Finite-size gap criteria for an isotropic spin-½ ladder with an exact ground state

On an infinite chain with the rung singlet |s⟩ and the rung triplets |+⟩, |0⟩, |−⟩, Ω has amplitudes ⋯A(s₁)A(s₂)⋯, where
A(s) = [[1,0], [0,1]]
A(+) = [[0,8], [0,0]]
A(0) = [[2,0], [0,−2]]
A(−) = [[0,0], [−1,0]]
In H = Σhᵢ, each h projects 2 adjacent sites on the kernel of their density matrix in Ω. Bound the bulk gap Δ.

All bounds are rounded outwards (lower ones down, upper ones up). The percentage width comes from the printed bounds, as does the percentage after “at least”, which is rounded down.

The entries of A(s₁)A(s₂) give the 2-site states that occur in Ω:
(1,1): |ss⟩ + 2|s0⟩ − 8|+−⟩ + 2|0s⟩ + 4|00⟩
(1,2): 8|s+⟩ + 8|+s⟩ − 16|+0⟩ + 16|0+⟩
(2,1): −|s−⟩ + 2|0−⟩ − |−s⟩ − 2|−0⟩
(2,2): |ss⟩ − 2|s0⟩ − 2|0s⟩ + 4|00⟩ − 8|−+⟩
They span 4 of 16 dimensions. Products of length 1 span all 2×2 matrices and 2 sites have exactly 4 zero-energy states. So on any longer stretch those differ only by their end indices, and Ω is the infinite chain's only one. The range of h is the orthogonal complement, spanned by these orthogonal vectors (squared norms in brackets):
φ₁ = |++⟩ (1)
φ₂ = |−−⟩ (1)
φ₃ = |s0⟩ − |0s⟩ (2); φ₄ = |s0⟩ + |+−⟩ + |0s⟩ + |00⟩ (4); φ₅ = 4|ss⟩ + |s0⟩ + |0s⟩ − 2|00⟩ − |−+⟩ (23); φ₆ = 80|ss⟩ − 49|s0⟩ + 23|+−⟩ − 49|0s⟩ + 75|00⟩ + 72|−+⟩ (22540)
φ₇ = |s+⟩ − |+s⟩ (2); φ₈ = |+0⟩ + |0+⟩ (2); φ₉ = 2|s+⟩ + 2|+s⟩ + |+0⟩ − |0+⟩ (10)
φ₁₀ = |s−⟩ − |−s⟩ (2); φ₁₁ = |0−⟩ + |−0⟩ (2); φ₁₂ = 2|s−⟩ + |0−⟩ + 2|−s⟩ − |−0⟩ (10)

H² is H plus anticommutators, and only those of overlapping terms can be negative. Projectors obey {h₁,h₂} ≥ −c(h₁ + h₂), where c² is the largest eigenvalue x < 1 of h₁h₂. Its distinct blocks with such an x above 0, with the inner products of the unnormalized vectors:
On the 20 states connected to |sss⟩ h₁ and h₂ have ranks 14 and 14; x = 9/100
On the 15 states connected to |ss+⟩ h₁ and h₂ have ranks 11 and 11; x = 9/100
φ₁|s⟩, φ₁|0⟩, φ₇|+⟩, φ₈|+⟩, φ₉|+⟩ against |s⟩φ₁, |0⟩φ₁, |+⟩φ₇, |+⟩φ₈, |+⟩φ₉: [[0,0,−1,0,2], [0,0,0,1,1], [1,0,−1,0,−2], [0,1,0,1,−1], [2,−1,2,1,3]]; (100x − 9)(x − 1)⁴ = 0; x = 9/100
So c ≤ 0.3: H² ≥ (1 − 2c)H gives Δ ≥ 2/5.

Finite-size criteria. Let εₘ be the least nonzero level of m consecutive terms. Here ε₅ ≥ 0.5942, so for weights wⱼ the translates of (Σwⱼhⱼ)² sum to at least ε₅(Σwⱼ)²H/5, by Cauchy–Schwarz. That sum counts the products of terms n apart with weight qₙ = Σwⱼwⱼ₊ₙ. Compared with q₁H², it lacks only products of commuting terms, which are ≥ 0, and h² = h bounds its excess.
Knabe's flat weights: w = (1, 1, 1, 1, 1), q = (5, 4, 3, 2, 1), so 4H² + H ≥ (5²/5)·0.5942H, and Δ ≥ 0.492.
Gosset and Mozgunov's j(m + 1 − j): w = (5, 8, 9, 8, 5), q = (259, 224, 154, 80, 25), so 224H² + 35H ≥ (35²/5)·0.5942H, and Δ ≥ 0.493.

The transfer map E(X) = ΣA(s)XA(s)ᵀ is [[5,64], [1,5]] on X₁₁,X₂₂ and −3 on X₁₂ (likewise transposed). From (x + 3)³(x − 13) = 0 its top eigenvalue is λ = 13, with left eigenvector L = diag(1, 8) and right R = diag(8, 1). The next in modulus is −3, so the correlation length is 0.682.

Upper bound. Superpose, with phases zˣ = e^(ikx), the states in which site x has B in place of A, where B(s) = e₁₂, B(+) = 0, B(0) = −2e₁₂, B(−) = −e₁₁ in matrix units eᵢⱼ. A term of H feels only the copies with B under it, and each φ with N ≠ 0 contributes:
φ | N = ⟨φ|BA + zAB⟩ | tr(N†LNR)/‖φ‖²
φ₂ | ze₂₁ | 64
φ₃ | −4ze₁₂ | 8
φ₄ | −4ze₁₂ | 4
φ₅ | 12ze₁₂ | 144/23
φ₆ | −220ze₁₂ | 2420/1127
φ₁₀ | −ze₁₁ + ze₂₂ | 8
φ₁₁ | −2ze₁₁ + 2ze₂₂ | 32
φ₁₂ | −4ze₁₁ − 4ze₂₂ | 128/5
The sum 36752/245, over λ²tr(LR) = 2704, is the energy per site: 0.05548 at k = π. Copies 0,1,2,3 sites apart overlap by 1/16, −3/208, 9/2704, −27/35152, and the Fourier sum of all overlaps is the squared norm per site, 1/10. So Δ ≤ 0.555. The single mode Σₓe^(ikx)(Oₓ − ⟨O⟩)Ω with O = Sᶻ and k = π gives 0.555. Optimizing B on 1, 2, 3, 4 sites (12, 48, 192, 768 parameters, 5 s) gives Δ ≤ 4594/8281, 0.550, 0.550, 0.550 at k = π.

The lower bounds from each length follow. A semidefinite program also finds a γ for which H² − γH splits into positive m-term pieces and positive distant products, so Δ ≥ γ.
m | largest matrix | εₘ ≥ | Knabe | Gosset–Mozgunov | unknowns in the program | γ | seconds
2 | 20 | 7/10 | 2/5 | 2/5 | 24 | 0.473 | 0.07
3 | 70 | 0.6414 | 0.4621 | 0.474 | 425 | 0.538 | 0.4
4 | 252 | 0.6108 | 0.481 | 0.489 | – | not run | 0.1
5 | 924 | 0.5942 | 0.492 | 0.493 | – | not run | 3

So 0.538 ≤ Δ ≤ 0.550, a width of 2.2% of the upper bound. The level ε₅ exceeds Δ by at least 8.0%.

Multiplying A(s) by t and rebuilding h gives these brackets, from γ on 3 terms and B on 3 sites:
t | correlation length | Δ
1/3 | 0.880 | 0.329 to 0.375
1/2 | 0.845 | 0.368 to 0.405
1 | 0.682 | 0.538 to 0.550
2 | 0 | 0.999 to 1.01
3 | 0.697 | 0.540 to 0.547